Five particles with a Gaussian well in one dimension: the lowest level of each permutation symmetry

Five particles of equal mass move in the one-dimensional continuum at zero total momentum, with H = Σpᵢ²/2m + Σv(rᵢⱼ) over 10 pairs and v(r) = −4 exp(−r²). Units are ħ = m = 1. Functions of their positions are sorted by Young diagrams, from the symmetric [5] to the antisymmetric [1,1,1,1,1]. Bound the bottom E of the spectrum for each diagram. Which orderings follow?

Bounds and ranges are rounded outwards (lower ends down, upper ends up). Gaps come from the printed numbers.

Pairs. At zero total momentum H is the sum over pairs of ap² + v with a = 2/5 (Hall–Post), so an even pair is above that operator's lowest even level, and an odd pair above its lowest odd one (0 if there is none). These are at least −2.887 and −1.018. On average, even pairs outnumber odd ones by the diagram's content, Σ(column − row).
Stars. H is also half the sum, over each choice of a central particle, of the others moving independently around it in ap² + v with a = 1/4 (Lévy-Leblond). They must fill its levels as if each column of the diagram were one kind of fermion. Let Fₙ be the sum of the lowest n, and F′ₙ the same for particles that must vanish at the centre, which see each odd level twice. A column of length n then contributes [(5 − n)Fₙ + nF′ₙ₋₁]/2. The lowest states are at or above −3.095, −1.498, −0.388 and −0.001 (just under the continuum).
diagram | content | even, odd pairs | pairs: E ≥ | star sum | stars: E ≥
[5] | 10 | 10, 0 | −28.87 | 10 F₁ | −30.95
[4,1] | 5 | 7.5, 2.5 | −24.20 | 1.5 F₂ + F′₁ + 6 F₁ | −26.96
[3,2] | 2 | 6, 4 | −21.40 | 3 F₂ + 2 F′₁ + 2 F₁ | −22.97
[3,1,1] | 0 | 5, 5 | −19.53 | F₃ + 1.5 F′₂ + 4 F₁ | −21.86
[2,2,1] | −2 | 4, 6 | −17.66 | F₃ + 1.5 F′₂ + 1.5 F₂ + F′₁ | −17.87
[2,1,1,1] | −5 | 2.5, 7.5 | −14.86 | 0.5 F₄ + 2 F′₃ + 2 F₁ | −14.68
[1,1,1,1,1] | −10 | 0, 10 | −10.18 | 2.5 F′₄ | −7.50
Stars beat pairs for [2,1,1,1] and [1,1,1,1,1].

Upper bounds come from one determinant for each column, a product that has exactly that symmetry because the columns fill nested sets of oscillator orbitals, the lowest being exp(−r²/2s). With Q quanta, their internal kinetic energy is (Q + 2)/2s, and their potential energy is a sum of Talmi integrals Iₖ, the means of v in the densities r²ᵏ exp(−r²/2s). As v is concave in r², any tangent α + λr² lies above it, and that solvable problem bounds E from the same side (envelope theory). The gap to the best lower bound is relative to the size of the lower bound.
diagram | Q | ⟨V⟩ | s | E ≤ | envelope: E ≤ | gap
[5] | 0 | 10I₀ | 0.204 | −28.80 | −27.86 | 0.24%
[4,1] | 1 | (15/2)I₀ + (5/2)I₁ | 0.228 | −23.97 | −22.20 | 0.95%
[3,2] | 2 | (23/4)I₀ + (7/2)I₁ + (3/4)I₂ | 0.254 | −19.48 | −16.82 | 9.0%
[3,1,1] | 3 | (19/4)I₀ + (39/8)I₁ − (3/2)I₂ + (15/8)I₃ | 0.298 | −15.91 | −11.76 | 19%
[2,2,1] | 4 | (57/16)I₀ + (91/16)I₁ − (33/16)I₂ + (45/16)I₃ | 0.338 | −12.19 | −7.03 | 31%
[2,1,1,1] | 6 | (35/16)I₀ + (535/64)I₁ − (75/8)I₂ + (475/32)I₃ − (175/16)I₄ + (315/64)I₅ | 0.487 | −7.13 | – | 51%
[1,1,1,1,1] | 10 | a sum up to I₇ | 1.24 | −0.63 | – | 92%

What follows. The bounds order 17 of the 21 pairs of diagrams, through chains of these steps: [5] is below [4,1]; [4,1] is below [3,2] and [3,1,1]; [3,2] is below [2,2,1] and [2,1,1,1]; [3,1,1] is below [2,1,1,1] and [1,1,1,1,1]; [2,2,1] is below [1,1,1,1,1]. The step from [5] to [4,1] costs between 4.60 and 4.90.